The saturation field of a spin-(1, ½, ½) Heisenberg strip with three sites, three squares and six pentagons per cell

Each cell n ∈ ℤ has spins aₙ, bₙ and cₙ of lengths 1, ½ and ½ (ħ = 1), and

H = H₀ − h Sᶻ_total, with H₀ = Σₙ [aₙ·bₙ + aₙ·cₙ + cₙ·aₙ₊₂ + aₙ·bₙ₊₁ + bₙ·aₙ₊₁ + cₙ·cₙ₊₁].

Bracket h_sat, the least h at which the polarized state is a ground state.

Upper bounds are rounded up.

The polarized state has ⟨H₀⟩ = 5 × 1/2 + 1/4 = 2.75 per cell. A magnon (one spin lowered by a step) of momentum k costs an eigenvalue of h + T, where the Hermitian matrix T has

T_aa = −2.5, T_bb = −3, T_cc = −3 + cos k, T_ab = √2 (0.5 + cos k), T_ac = 0.5√2 (1 + e^(−2ik)), T_bc = 0.

With u = cos k, det(h + T) = h³ + uh² − 8.5h² − 4u²h − 7.5uh + 23.5h − 2u³ + 10u² + 13u − 21. This is h(h² − 7.5h + 12) at k = 0 and h³ − 9.5h² + 27h − 22 at k = π. Over all k, the largest root in h occurs at k = 0. Below it a magnon lowers the energy, so h_sat ≥ h₁ = (15 + √33)/4 ≈ 5.18614.

For each spin let ν = s − Sᶻ and β = S⁺/√(2s). Then, summing the quadratic form over sites, H = const + β†(h + T)β + V, with

V = Σₙ [ν(aₙ)ν(bₙ) + ν(aₙ)ν(cₙ) + ν(cₙ)ν(aₙ₊₂) + ν(aₙ)ν(bₙ₊₁) + ν(bₙ)ν(aₙ₊₁) + ν(cₙ)ν(cₙ₊₁) + (h − 2.5) ν(aₙ)(ν(aₙ) − 1)/2].

Every part is nonnegative at h₁, so h_sat = h₁ exactly.

For comparison, H is the sum of the translates of

K = (1/2) (a₂·b₂ + a₃·b₃) + a₂·c₂ + c₁·a₃ + a₂·b₃ + b₂·a₃ + c₁·c₂ − h[(1/2) (aᶻ₂ + aᶻ₃ + bᶻ₂ + bᶻ₃ + cᶻ₁ + cᶻ₂)],

whose polarized state lies below all its states with 1, 2, 3 and 4 magnons beyond h ≈ 5.186141, 4.687, 4.051 and 3.462 respectively (no larger number needs more than the highest of these), so h_sat ≤ 5.18615.

With coupling g on cₙ·cₙ₊₁, the cluster a₁…b₃ confirms each h₁ as h_sat to 0.00001:

g | h₁ | reached at
−1 | (15 + √33)/4 ≈ 5.1861 | k = 0
0.25 | (15 + √33)/4 ≈ 5.1861 | k = 0
0.5 | (15 + √33)/4 ≈ 5.1861 | k = 0
1.5 | 5.6704 | k = π
2 | 6.5163 | k = π
3 | 8.3476 | k = π